Bounds on the lowest ²Σ⁺ and ⁴Π levels of BH₃⁵⁺ (line, R = 0.8 bohr)

Three electrons move in the continuum around fixed nuclei: B, H(1), H(2) and H(3) lie on a line in that order, with spacing R, where R = 0.8. In atomic units Ĥ = h₁ + h₂ + h₃ + 1/r₁₂ + 1/r₁₃ + 1/r₂₃, with h = −∇²/2 − 5/r_B − 1/r_H(1) − 1/r_H(2) − 1/r_H(3). Energies omit the nuclear repulsion, 2·1/0.8 + 5/0.8 + 1/1.6 + 5/1.6 + 5/2.4 ≈ 14.583. The point group is C∞v, of whose rotations about the z axis only multiples of 45° are used to sort the states. In each of the sectors ²Σ⁺ (totally symmetric) and ⁴Π (transforming like x), the levels are E₀ ≤ E₁ ≤ …, with each multiplet counted once. Enclose E₀.

Bounds are rounded outwards (lower ones and ρ down, upper ones up). Percentage gaps come from the printed numbers.

The simplest bound unites the centres. With the hydrogen-like g_A = −∇²/2 − 8/r_A, h = (5/8)g_B + (1/8)g_H(1) + (1/8)g_H(2) + (1/8)g_H(3), so dropping the repulsion and filling each g's shells gives at least −72 for doublets (1s² 2s) and −48 for quartets (1s 2s 2p). The states of h below −1.64 are counted by the eigenvalues above 1 of its Birman–Schwinger kernel. Expanding that in 2024 Sturmians, with a bound on the rest, shows that eigenvalue number 28 is at most 0.98, so there are only 27: 9×σ + 5×π + 3×δ + φ. Gaussian orbitals |i⟩ approximate those, and 3×π + 7×σ + δ more allow for correlation. Bounds on their residuals prove h ≥ Σ eᵢ|i⟩⟨i| − 1.64(1 − P), where P projects on all 42. These are the main ones used below, with their radius about the centre of charge, their mean inverse distance from each kind of centre (which shows where they sit) and their e:

orbital | √⟨r²⟩ | ⟨1/r_B⟩ | ⟨1/r_H(1)⟩ | ⟨1/r_H(2)⟩ | ⟨1/r_H(3)⟩ | e
1σ | 0.679 | 4.99 | 1.28 | 0.63 | 0.42 | −14.812
2σ | 0.813 | 1.27 | 1.99 | 1.24 | 0.66 | −6.503
1π | 1.09 | 1.32 | 1.03 | 0.64 | 0.44 | −5.105
3σ | 1.46 | 1.28 | 0.79 | 0.56 | 0.42 | −4.649
4σ | 1.5 | 0.86 | 0.94 | 1.39 | 1.18 | −4.374
2π | 1.6 | 0.72 | 0.79 | 0.79 | 0.61 | −3.263
5σ | 1.9 | 0.68 | 0.85 | 0.70 | 0.53 | −3.093
1δ | 1.8 | 0.67 | 0.65 | 0.53 | 0.41 | −2.818
1φ | 2.7 | 0.42 | 0.43 | 0.39 | 0.33 | −1.778

Without repulsion a configuration has its bare energy, the sum of its e. Bazley's projection restores part of the repulsion: by Cauchy–Schwarz, 1/r₁₂ is at least the operator that is (Q r₁₂ Q)⁻¹ on a set Q of orbital pairs and 0 elsewhere. One use of it is to split Ĥ into pairs, as half the sum of hᵢ + hⱼ + 2/rᵢⱼ. Each term is then above −19.402 (³Σ⁺) as a triplet and −24.317 (¹Σ⁺) as a singlet. That gives (3/4)(−19.402 − 24.317) ≥ −32.790 for doublets, which have on average 3/2 pairs of each kind, and (3/2)(−19.402) ≥ −29.103 for quartets, whose three pairs are all triplets. With the three projected repulsions kept together, a state with an electron outside P is only known to lie above the other two electrons' bound plus that electron's −1.64. That is a ceiling on the bounds, at −26.872 − 1.64 = −28.512 for doublets and −20.305 − 1.64 = −21.945 for quartets. With all pairs in Q, the sectors with the lowest bounds are:

sector | lowest configuration | bare | configurations | E₀ ≥
²Σ⁺ | (1σ)² 2σ | −14.812 − 14.812 − 6.503 = −36.127 | 2980 | −31.418
²Π | (1σ)² 1π | −14.812 − 14.812 − 5.105 = −34.729 | 4088 | −29.861
²Δ | (1σ)² 1δ | −14.812 − 14.812 − 2.818 = −32.442 | 3052 | −28.527
²Φ | (1σ)² 1φ | −14.812 − 14.812 − 1.778 = −31.402 | 2065 | ceiling
⁴Π | 1σ 2σ 1π | −14.812 − 6.503 − 5.105 = −26.420 | 1936 | −23.571
⁴Σ⁺ | 1σ 2σ 3σ | −14.812 − 6.503 − 4.649 = −25.964 | 1248 | −23.365
⁴Σ⁻ | 1σ (1π)² | −14.812 − 5.105 − 5.105 = −25.022 | 896 | −22.063
⁴Δ | 1σ 2σ 1δ | −14.812 − 6.503 − 2.818 = −24.133 | 1408 | −21.992
⁴Φ | 1σ 2σ 1φ | −14.812 − 6.503 − 1.778 = −23.093 | 956 | ceiling

The next bare energies in ²Σ⁺ are (1σ)² 3σ at −34.273, (1σ)² 4σ at −33.998 and (1σ)² 5σ at −32.717. The next bare energies in ⁴Π are 1σ 2σ 2π at −24.578, 1σ 1π 3σ at −24.566 and 1σ 1π 4σ at −24.291. With Q limited to pairs of the lowest orbitals (50 s in all), the ceiling and the first two levels' bounds are:

orbitals | ²Σ⁺ ceiling | E₀ ≥ | E₁ ≥ | ⁴Π ceiling | E₀ ≥ | E₁ ≥
2 | −28.954 | −31.977 | −31.964 | −22.052 | −25.518 | −24.568
4 | −28.948 | −31.969 | −31.958 | −22.052 | −23.799 | −23.676
5 | −28.920 | −31.934 | −31.655 | −22.037 | −23.786 | −23.661
8 | −28.889 | −31.882 | −30.355 | −22.008 | −23.745 | −22.964
13 | −28.885 | −31.871 | −30.350 | −22.005 | −23.711 | −22.491
18 | −28.863 | −31.834 | −30.285 | −21.992 | −23.695 | −22.411
27 | −28.862 | −31.831 | −30.283 | −21.991 | −23.687 | −22.398
34 | −28.798 | −31.746 | −30.187 | −21.974 | −23.638 | −22.361
42 | −28.512 | −31.418 | −29.860 | −21.945 | −23.571 | −22.322

For a normalized ψ of K symmetrized correlated Gaussians, λ = ⟨Ĥ⟩ is an upper bound and r = (Ĥ − λ)ψ is the residual. If λ < ρ ≤ E₁, then (Ĥ − E₀)(Ĥ − ρ) ≥ 0, which gives Temple's E₀ ≥ λ − ‖r‖²/(ρ − λ). Even with half its kinetic energy, h is certified to stay above −30. So with T the electrons' kinetic energy and any s > 0, Ĥ + c ≥ (T + s)/2 for c = 90 + s/2. Dividing the product by Ĥ + c discounts the residual's short wavelengths, and gives the weighted bound E₀ ≥ λ − μ(ρ + c)/(ρ − λ) for a certified μ ≥ 2⟨r|(T + s)⁻¹|r⟩. Both norms are rounded up far enough to cover the rounding of λ.

²Σ⁺ has ρ = −29.86, s = 20 and c = 100:

K | λ | ‖r‖² | μ | Temple's bound | weighted bound | seconds
4 | −30.844 | 191 | 0.350 | −225.0 | −55.793 | 0.3
8 | −31.036 | 157 | 0.216 | −164.6 | −43.919 | 0.7
16 | −31.122 | 104 | 0.0996 | −113.6 | −36.658 | 1.6
32 | −31.165 | 61.9 | 0.0334 | −78.6 | −32.961 | 4.6
64 | −31.179 | 34.4 | 0.00829 | −57.3 | −31.620 | 17
128 | −31.1828 | 18.0 | 0.00181 | −44.8 | −31.2788 | 62
256 | −31.1834 | 8.55 | 0.000349 | −37.65 | −31.2019 | 240

In the last row ρ − λ = 1.3234, so the weighted bound subtracts 0.000349·70.14/1.3234 ≤ 0.0185.

⁴Π has ρ = −22.322, s = 20 and c = 100 (its Gaussians also reach ⁴Φ, which Bazley's bound puts above −21.945):

K | λ | ‖r‖² | μ | Temple's bound | weighted bound | seconds
2 | −22.765 | 185 | 0.893 | −440.4 | −179.349 | 0.2
4 | −23.151 | 132 | 0.336 | −182.4 | −54.635 | 0.5
8 | −23.355 | 85.7 | 0.162 | −106.4 | −35.537 | 1.3
16 | −23.465 | 67.8 | 0.0874 | −82.8 | −29.405 | 3.6
32 | −23.515 | 45.7 | 0.0394 | −61.9 | −26.081 | 10
64 | −23.533 | 23.0 | 0.0121 | −42.6 | −24.310 | 34
128 | −23.538 | 14.6 | 0.00344 | −35.6 | −23.758 | 120

In the last row ρ − λ = 1.216, so the weighted bound subtracts 0.00344·77.678/1.216 ≤ 0.220.

Here are the lower bounds together. In brackets is each one's gap to the best upper bound, relative to the ionization energy (the ion's ground energy, from a separate trial function, less this level's upper bound: −26.659 + 31.183 = 4.524 for ²Σ⁺) and the mean electron repulsion (2.635 for ⁴Π).

method | ²Σ⁺ | ⁴Π
united centres | −72 (902%) | −48 (928%)
bare | −36.127 (109%) | −26.420 (109%)
pairs | −32.790 (36%) | −29.103 (211%)
Bazley, 42 orbitals | −31.418 (5.2%) | −23.571 (1.3%)
Temple | −37.65 (143%) | −35.6 (458%)
weighted | −31.2019 (0.41%) | −23.758 (8.3%)
E₀ ∈ | [−31.2019, −31.1834] | [−23.571, −23.538]

⁴Π − ²Σ⁺ is in [7.6124, 7.6639], and the first row whose bound on ⁴Π proves that order is "bare". Adding at least 14.583 for the centres puts ²Σ⁺ above −16.619, at least 5.853 above separated ground-state B³⁺ + H + H⁺ + H⁺ (at most −(5 − 5/16)² − 1/2 ≤ −22.472, by a screened 1s² trial function). Adding at least 14.583 for the centres puts ⁴Π above −8.988, at least 4.512 above separated ground-state B⁴⁺ + H + H + H⁺ (−25/2 − 1/2 − 1/2 = −13.5). The lowest doublet is ²Σ⁺, as the same methods give ²Π ≥ −29.861, ²Δ ≥ −28.527 and at least −28.512 in every other sector. The lowest quartet is ⁴Π, as the same methods give ⁴Σ⁺ ≥ −23.365, ⁴Σ⁻ ≥ −22.063, ⁴Δ ≥ −21.992 and at least −21.945 in every other sector. The last trial functions have these means, which are not bounds (Σ runs over the electrons or their pairs, and equivalent centres are averaged):

state | kinetic energy | r₁₂ | Σ1/rᵢⱼ | Σ1/r_B | Σ1/r_H(1) | Σ1/r_H(2) | Σ1/r_H(3)
²Σ⁺ | 24.350 | 1.10 | 4.520 | 10.285 | 4.172 | 2.764 | 1.692
⁴Π | 17.595 | 1.38 | 2.635 | 7.108 | 3.948 | 2.654 | 1.627